Bottom of the lowest band, from local energies, in a face-centred orthorhombic lattice with space group Fddd

A particle in the infinite continuum has H = −∇² + V, where

V = −5 C₁
C₁ = sin(x + y) sin z + cos(x − y) cos z

The coordinates are the phases bᵢ·r of the conventional cell's reciprocal basis, so ∇² = ∂x² + 1.5∂y² + 0.5∂z², with energies in units of ħ²b₁²/2m. Reciprocal vectors G = (h, j, l) have integer entries that are all even or all odd, and |G|² = h² + 1.5j² + 0.5l². Bound the least energy E₀, which is measured from V's mean.

Bounds are rounded outwards (lower ones down, upper ones up). Percentages come from the printed numbers.

Term by term V ≥ −(5×2) = −10, and subdividing the cell proves V ≥ v = −7.08. To improve on E₀ ≥ −7.08, write H = (∇ + ∇S)†·(∇ + ∇S) + ε, with S real and periodic. Here ε = V + ∇²S − |∇S|² is the local energy of exp(−S). The first term is nonnegative and annihilates exp(−S), so min ε ≤ E₀ ≤ max ε (Barta).

Build S from C₁. Each symmetrized wave C below has −∇²C = tC, so its coefficient in ∇Cᵢ·∇Cⱼ is that in CᵢCⱼ times (tᵢ + tⱼ − t)/2.

wave | t | size at most
C₁ | 3 | 2
C₂ = sin 2x sin 2z | 6 | 1
C₃ = sin 2y sin 2z | 8 | 1
C₄ = sin 2x sin 2y | 10 | 1
C₅ = cos 2x cos 2y cos 2z | 12 | 1

C₁² = 1/2 + (1/2) C₂ + (1/2) C₃ + (1/2) C₄ + (1/2) C₅, so |∇C₁|² = 3/2 − (1/2) C₃ − C₄ − (3/2) C₅

For S = s₁C₁, ε has mean −1.5 s₁², and its terms include C₁ times −5 − 3 s₁.

The coefficient −5/3 would make ∇²S cancel V. Tuned for a term-by-term estimate, S = −0.67 C₁ gives
ε = −0.67335 − 2.99 C₁ + 0.22445 C₃ + 0.4489 C₄ + 0.67335 C₅.
The waves add up to at most 7.327 in size, so E₀ ≥ −8.01, which is no better than v.

Tuned for the true minimum, S = −0.9 C₁ gives
ε = −1.215 − 2.3 C₁ + 0.405 C₃ + 0.81 C₄ + 1.215 C₅.
Subdivision proves −3.52 ≤ ε ≤ 3.3 everywhere.

Since min ε is concave in S, it can be maximized numerically, and then proved by subdivision. The listed waves join S in order of their terms' sizes in the last ε above. The shortfall is measured from the upper end of −2.7120 ≤ E₀ ≤ −2.7119, which Ritz's method and a Schur complement give in 681 fully symmetric functions (the ground state is positive, so it has that symmetry).

waves in S | rounded coefficient of C₁ | E₀ ≥ | relative shortfall | time
C₁ | −0.89 | −3.519 | 30% | 0.1 s
+ C₄, C₅ | −1.1 | −3.111 | 15% | 3.3 s
+ C₂, C₃ | −1.1 | −2.983 | 10% | 1.4 s
+ 5 more from the previous row's ε | −1.2 | −2.817 | 3.9% | 0.7 s
+ 10 more from the previous row's ε | −1.2 | −2.756 | 1.6% | 1.4 s

Add one wave to C₁ and optimize again. C₂ with a rounded coefficient of −0.053 gives E₀ ≥ −3.439 (removing 9.9% of the shortfall), C₃ with 0.023 gives −3.485 (4.2%) and C₄ with 0.036 gives −3.489 (3.7%). C₅ removes little or nothing.

Second-order perturbation theory gives −5²×(1/2)/3 ≈ −4.167, which is provably too low, by about 54% of |E₀|.